Rydberg blockade on a 22-site patch of the square lattice, at detuning Δ = 4

22 atoms sit on a square grid of spacing 1 (dots are empty):
  .  1  2  3  .
  .  4  5  6  7
  8  9 10 11 12
 13 14 15 16 17
 18 19 20 21 22
A radius of 1.2 blockades 34 pairs. No such pair may be doubly excited. In units of half the Rabi frequency, H = −Σ σˣᵢ − Δk on the allowed configurations, where k counts excited atoms and Δ = 4. Bound the lowest energy E₀.

Bounds, including those on Hψ/ψ, ⟨k⟩ and the cliques' levels, are rounded outwards (lower ones down, upper ones up). Widths come from the printed bounds.

Keeping the blockade only inside the cliques {1,4}, {2,5}, {3,6}, {7,12}, {8,9}, {10,15}, {11,16}, {13,18}, {14,19}, {17,22}, {20,21} enlarges the space, which can only lower the energy. Each clique is then a superatom whose drive grows as √size, with lowest level −(4 + √(16 + 4×2))/2 > −4.45, so E₀ ≥ −11×4.45 = −48.95.

Off-diagonal elements are ≤ 0, so E₀ ≥ min Hψ/ψ for any ψ > 0 (Barta). The N(k) configurations with k excitations leave at most F(k) atoms free to be excited. Take ψ = 2.2ᵏ. Then Hψ/ψ (last column) is lowest for an excited set that leaves the most free:
k | N | such a set | its free atoms | F | −k/2.2 − 4k − 2.2F ≥
0 | 1 | {} | {1…22} | 22 | −48.4
1 | 22 | {1} | {3,5…22} | 19 | −46.26
2 | 197 | {1,3} | {5,7…22} | 17 | −46.31
3 | 938 | {1,3,5} | {7,8,9,11…22} | 15 | −46.37
4 | 2610 | {1,3,5,7} | {8,9,11,13…22} | 13 | −46.42
5 | 4412 | {1,3,5,7,11} | {8,9,13,14,15,17…22} | 11 | −46.48
6 | 4593 | {1,3,5,7,11,17} | {8,9,13,14,15,18,19,20,21} | 9 | −46.53
7 | 2950 | {1,3,5,7,11,17,21} | {8,9,13,14,15,18,19} | 7 | −46.59
8 | 1166 | {1,3,5,7,11,15,17,21} | {8,9,13,18,19} | 5 | −46.64
9 | 279 | {1,3,5,7,9,11,13,15,19} | {17,21,22} | 3 | −46.7
10 | 37 | {1,3,5,7,9,11,13,15,17,19} | {21} | 1 | −46.75
11 | 2 | {1,3,5,7,9,11,13,15,17,19,21} | {} | 0 | −49
So this ψ gives E₀ ≥ −49.00. From above, ψ = 6.5ᵏ weights the rows by N×42.25ᵏ, mostly k = 9 (5.1%), k = 10 (28.7%) and k = 11 (65.6%). The unrounded weights give ⟨k⟩ ≥ 10.593, so E₀ ≤ −(4 + 2/6.5)⟨k⟩ ≤ −45.63.

Now let ψ be any function of k. Barta gives E₀ ≥ −47.32 if every ratio r(k) = ψ(k+1)/ψ(k) has F(k)r(k) ≤ 47.32 − 4k − k/r(k−1). Rounding each down:
  r(0) = 47.32/22 → 2.15
  r(1) = (47.32 − 4 − 1/2.15)/19 → 2.255
  r(2) = (47.32 − 8 − 2/2.255)/17 → 2.26
  r(3) = (47.32 − 12 − 3/2.26)/15 → 2.266
  r(4) = (47.32 − 16 − 4/2.266)/13 → 2.273
  r(5) = (47.32 − 20 − 5/2.273)/11 → 2.283
  r(6) = (47.32 − 24 − 6/2.283)/9 → 2.299
  r(7) = (47.32 − 28 − 7/2.299)/7 → 2.325
  r(8) = (47.32 − 32 − 8/2.325)/5 → 2.375
  r(9) = (47.32 − 36 − 9/2.375)/3 → 2.51
  r(10) = (47.32 − 40 − 10/2.51)/1 → 3.335
and finally 47.32 − 44 − 11/3.335 ≈ 0.022 ≥ 0. This is a tridiagonal eigenproblem with squared off-diagonals (k+1)F(k) = 22, 38, 51, 60, 65, 66, 63, 56, 45, 30, 11. Rayleigh's upper bound replaces F(k) by its mean (k+1)N(k+1)/N(k), giving 22, 2²×197/22 ≈ 35.8, 3²×938/197 ≈ 42.9, 4²×2610/938 ≈ 44.5, 5²×4412/2610 ≈ 42.3, 6²×4593/4412 ≈ 37.5, 7²×2950/4593 ≈ 31.5, 8²×1166/2950 ≈ 25.3, 9²×279/1166 ≈ 19.4, 10²×37/279 ≈ 13.3, 11²×2/37 ≈ 6.54.

Barta's and Rayleigh's bounds, each optimized separately, with parameters counted after symmetry and widths relative to the 2.5987 that driving provably gains below −44:
  ψ(k), from the two tridiagonal eigenvalues (11 parameters): [−47.3114, −45.6396], 64%
  a factor per excited atom (22 parameters, 0.2 s): [−48.9444, −46.5967], 90%
  × a function of k (32 parameters, 0.3 s): [−47.3084, −46.5967], 27%
  × a factor per free atom (54 parameters, 5 s): [−46.6400, −46.5985], 1.6%
  × pair factors at distance 2 in the blockade graph (100 parameters, 8 s): [−46.6179, −46.5987], 0.74%
  eigenvector (all 17,207 configurations): [−46.5988, −46.5987]

Eigenvectors also give E₀ ≥ −44.0027 at Δ = 3.75 and −49.2105 at 4.25. By concavity in Δ, the ground state's ⟨k⟩ lies between 4(46.5987 − 44.0027) = 10.384 and 4(49.2105 − 46.5987) = 10.4472. So a measurement finds one of the 2 maximum independent sets with probability ≥ ⟨k⟩ − 10 ≥ 0.384 (numerically 0.55).